Moment bounds for a linear bridge between two t₂g³ ions

The cluster has eight orbitals and 10 electrons, with model parameters in eV:
- ion A: orbitals xz, yz and xy at ε = −5, with xz and yz raised by 0.5; U = 3, J = 0.5
- ligand L: orbitals x and y at ε = 0; no interaction
- ion B: orbitals xz, yz and xy at ε = −5, with yz raised by 0.5; U = 3, J = 0.5
Each atom has Σ εᵢnᵢ + U Σ nᵢ↑nᵢ↓, plus Kanamori's (U − 5J/2)nᵢnⱼ − 2J Sᵢ·Sⱼ + J(c†ᵢ↑c†ᵢ↓cⱼ↓cⱼ↑ + h.c.) for each pair of its orbitals. The hopping −t Σσ (c†ᵢσ cⱼσ + h.c.) has t = 0.5 for A(xz)–L(x), A(yz)–L(y), B(xz)–L(x) and B(yz)–L(y).

E(S) is this finite model's lowest energy with total spin S, measured from −19.5 eV, the rounded minimum without hopping. Do high-degree operators on single atoms or bilinears between atoms give the better lower bound?

Bounds are rounded outwards (lower ones down, upper ones up). Gaps and percentages come from the printed numbers, and those marked ≤ are rounded up.

Writing n(s) for n electrons with spin s, the interacting atoms have these lowest energies at and near their fillings:
- A: 2(0) at −7.281; 2(1) at −8; 3(1/2) at −8.207; 3(3/2) at −9.5; 4(0) at −6.5; 4(1) at −7.5
- B: 2(0) at −7.5; 2(1) at −8.5; 3(1/2) at −8.707; 3(3/2) at −10; 4(0) at −7.281; 4(1) at −8

Without hopping, a lowest state has 3(3/2) on A, 4(0) on L and 3(3/2) on B, at −9.5 − 10. With it, numerical eigenvectors give E(0) ≤ −0.4222, E(1) ≤ −0.4167, E(2) ≤ −0.4056 and E(3) ≤ −0.3889. For certified lower bounds we minimize ⟨H⟩ over symmetric moments that make ⟨X†Y⟩ positive semidefinite for X and Y in one list for the whole cluster, in a state annihilated by Σnᵢ − 10, by the total Sᶻ − S and S⁺, and by operators that lead to an impossible sector. The list always has 1, c, c† and the bilinears within each atom.

One route adds the bilinears between atoms, which gives the D, Q and G conditions. The other makes each interacting atom's density matrix positive, and adds the spin-½ parts of its cubic operators c†cc and quintic ones c†c†ccc, with adjoints, in which just one orbital, a hopping one, appears an odd number of times. For example, with A's orbitals numbered in order, the commutator of c₁↑ with that atom's energy is −4.5c₁↑ + 3n₁↓c₁↑ + 1.5n₂↑c₁↑ + 2n₂↓c₁↑ − 0.5S⁻₂c₁↓ + 0.5c†₁↓c₂↓c₂↑ + 1.5n₃↑c₁↑ + 2n₃↓c₁↑ − 0.5S⁻₃c₁↓ + 0.5c†₁↓c₃↓c₃↑. Spin dressing adds Sᶻc↑ + S⁻c↓, with an ion's spin and another atom's hopping electron.

constraints | moments for each S | seconds | E(0) ≥ | E(1) ≥ | E(2) ≥ | gap/|E(0)|
atomic density matrices | 182, 378, 378 | 0.9 | −0.899 | −0.824 | −0.631 | 113%
those + cubic | 336, 686, 686 | 3.1 | −0.4781 | −0.4690 | −0.4412 | 13%
those + cubic + quintic | 1742, 3498, 3498 | 103 | −0.4650 | −0.4594 | −0.4340 | 10%
DQG | 280, 678, 678 | 2.4 | −0.4300 | −0.4215 | −0.4064 | 1.8%
DQG + atomic density matrices | 338, 798, 798 | 6.5 | −0.4300 | −0.4214 | −0.4064 | 1.8%
both routes | 1842, >3600, >3600 | 5.3 | −0.4276 | not solved | not solved | 1.3%
both + spin dressing | 2160, >3600, >3600 | 7.1 | −0.4237 | not solved | not solved | 0.36%

For the singlet, which hopping takes down to −0.422 eV, the atomic route leaves 5.5 times the gap that DQG does. The trial states put the triplet 5.5 meV above the singlet, and the table proves at least 0.8 meV. These are some uncertified optimal moments for S = 0, each rounded on its own, where a hop is Σσ (c†c + h.c.).

mean of | first row | with cubic | DQG | last row | trial state, symmetrized
electrons in A(xz) | 1.000 | 1.013 | 1.037 | 1.038 | 1.037
electrons in A(yz) | 1.000 | 1.017 | 1.040 | 1.039 | 1.038
electrons in A(xy) | 1.183 | 1.117 | 1.001 | 1.000 | 1.000
electrons in L(x) | 1.817 | 1.885 | 1.900 | 1.903 | 1.904
electrons in L(y) | 1.817 | 1.894 | 1.921 | 1.923 | 1.924
electrons in B(xz) | 1.000 | 1.033 | 1.062 | 1.059 | 1.058
electrons in B(yz) | 1.000 | 1.018 | 1.038 | 1.038 | 1.037
electrons in B(xy) | 1.183 | 1.022 | 1.000 | 1.000 | 1.000
spin squared on A | 3.429 | 3.462 | 3.599 | 3.608 | 3.610
spin squared on B | 3.429 | 3.604 | 3.565 | 3.576 | 3.578
hop A(xz)–L(x) | 0.817 | 0.482 | 0.423 | 0.411 | 0.408
hop A(yz)–L(y) | 0.817 | 0.477 | 0.409 | 0.400 | 0.397
hop L(x)–B(xz) | 0.816 | 0.511 | 0.491 | 0.481 | 0.478
hop L(y)–B(yz) | 0.817 | 0.474 | 0.407 | 0.397 | 0.394
spin product of A and B | −3.363 | −3.491 | −3.519 | −3.531 | −3.534

Scaling every hopping changes the comparison as follows.

S | factor | E(S) ≤ | with cubic | gap | DQG | gap
0 | 0.25 | −0.026552 | −0.0293 | 10% | −0.026593 | 0.15%
0 | 0.5 | −0.10609 | −0.1178 | 11% | −0.10669 | 0.57%
0 | 2 | −1.6529 | −1.946 | 18% | −1.7145 | 3.7%
0 | 4 | −5.8636 | −6.581 | 12% | −6.001 | 2.3%
1 | 0.25 | −0.026526 | −0.0291 | 9.7% | −0.026548 | 0.083%
1 | 0.5 | −0.10568 | −0.1165 | 10% | −0.10603 | 0.33%
1 | 2 | −1.5996 | −1.885 | 18% | −1.6409 | 2.6%
1 | 4 | −5.7901 | −6.363 | 9.9% | −5.8782 | 1.5%
2 | 0.25 | −0.026473 | −0.0279 | 5.4% | −0.026477 | ≤0.02%
2 | 0.5 | −0.10487 | −0.1114 | 6.2% | −0.10493 | 0.057%
2 | 2 | −1.4823 | −1.686 | 14% | −1.4868 | 0.30%
2 | 4 | −4.8199 | −5.327 | 11% | −4.8254 | 0.11%